Partition function of an Ising antiferromagnet on an antiprism over a 4-gon

Spins σ = ±1 on sites a to h have H = −ΣJσσ′ over 16 bonds.
J = −1: ab, ac, ag, ah, bc, bd, bh, cd, ce, de, df, ef, eg, fg, fh, gh
Bound ln Z at kT = 1.

Bounds are rounded outwards (lower ones down, upper ones up), and the gaps between them come from the printed numbers.

As a trial state, keep only the tree ac, bd, bh, ce, df, eg, gh. Correlations multiply along it, with t = tanh(1) = 0.7616, so the other bonds' J⟨σσ⟩ are: ab via cegh, t⁵; ag via ce, t³; ah via ceg, −t⁴; bc via hge, −t⁴; cd via eghb, t⁵; de via bhg, −t⁴; ef via ghbd, t⁵; fg via dbh, −t⁴; fh via db, t³. Gibbs–Bogoliubov adds (2t³ − 4t⁴ + 3t⁵)/T to 8 ln 2 + 7 ln cosh(1), so ln Z ≥ 8.888. Retuning the tree's correlations gives 9.504, with gh moving most, to −0.01.

If a random tree contains each bond with probability ρ, then H is the mean of tree models with couplings J/ρ, and convexity bounds ln Z from above. With the three trees
ab, ah, bc, cd, de, df, fg
ac, bd, ce, df, eg, fh, gh
ab, ag, bc, bh, cd, ce, ef
equally likely, ln Z ≤ 8 ln 2 + (10/3) ln cosh(3/2) + (11/3) ln cosh(3) ≤ 16.865. Over all 3,528 spanning trees, ρ is the effective resistance: 71/168 on ab, ah, bc, cd, de, ef, fg, gh; 19/42 on ac, ag, bd, bh, ce, df, eg, fh. That gives 16.767.

Any n sites can hold Σρ ≤ n − 1, and within that limit the best ρ evens out |J|/ρ. The densest part is the whole graph, with Σ|J| = 16 for seven tree bonds. So ln Z ≤ 8 ln 2 + 7 ln cosh(16/7) ≤ 16.766, whatever the signs.

Splitting Z by the relative signs of some spins merges them into one, which feels the sum of their fields. Each line bounds one branch's ln Z with its own best ρ, after any constant ΣJσσ′/T among the merged spins.
a = b: field −2c − d − g − 2h; −1 + 7 ln 2 + 6 ln cosh(5/2) ≤ 14.734
a = −b: field d − g; 1 + 7 ln 2 + 6 ln cosh(11/6) ≤ 12.845
a = b = c: field −2d − e − g − 2h; −3 + 6 ln 2 + 5 ln cosh(13/5) ≤ 10.720655
a = b = −c: field e − g − 2h; 1 + 6 ln 2 + 4 ln cosh(9/4) + ln cosh(2) ≤ 12.755489
a = −b = c: field −e − g; 1 + 6 ln 2 + 5 ln cosh(9/5) ≤ 10.827933
a = −b = −c: field 2d + e − g; 1 + 6 ln 2 + 4 ln cosh(9/4) + ln cosh(2) ≤ 12.755489
a = b = c = f: field −3d − 2e − 2g − 3h; −3 + 5 ln 2 + 4 ln cosh(13/4) ≤ 10.6992
a = b = c = −f: field −d − h; −3 + 5 ln 2 + 4 ln cosh(5/4) ≤ 3.0088
a = b = −c = f: field −d − 2g − 3h; 1 + 5 ln 2 + 2 ln cosh(3) + 2 ln cosh(3/2) ≤ 10.7953
a = b = −c = −f: field d + 2e − h; 1 + 5 ln 2 + 2 ln cosh(2) + 2 ln cosh(3/2) ≤ 8.8267
a = −b = c = f: field −d − 2e − 2g − h; 1 + 5 ln 2 + 2 ln cosh(5/2) + 2 ln cosh(2) ≤ 10.7429
a = −b = c = −f: field d + h; 1 + 5 ln 2 + 4 ln cosh(5/4) ≤ 7.0088
a = −b = −c = f: field d − 2g − h; 1 + 5 ln 2 + 2 ln cosh(2) + 2 ln cosh(3/2) ≤ 8.8267
a = −b = −c = −f: field 3d + 2e + h; 1 + 5 ln 2 + 2 ln cosh(3) + 2 ln cosh(3/2) ≤ 10.7953
The table sums Z over these branches and those of further splits, giving each its own retuned tree for the lower bound. The spins are picked greedily for the upper bound, in an untimed search. Gaps are relative to ln Z − 8 ln 2, which by enumeration is 4.185.
spins merged | ln Z ≥ | ln Z ≤ | gap | time
ab | 9.511 | 14.875 | 128% | 0.05 s
abc | 9.562 | 13.578 | 96% | 0.08 s
abcf | 9.627 | 12.221 | 62% | 0.1 s
abcfe | 9.694 | 11.068 | 33% | 0.2 s

Of eight rings of 3 bonds, all are frustrated; of ten rings of 4 bonds, none is frustrated. Enumeration gives the levels −8 (×4), −4 (×88), 0 (×90), 4 (×56), … and ln Z = 9.730. Bethe's choice ρ = 1 gives 12.486, which the bounds already show to be too high. At other temperatures, without branching, ln Z is bounded as follows.
T | tree ≥ | exact | reweighted ≤
4 | 5.76 | 5.94 | 6.64
2 | 6.44 | 6.87 | 9.38
1/2 | 17.38 | 17.39 | 32.70
1/4 | 33.38 | 33.39 | 64.70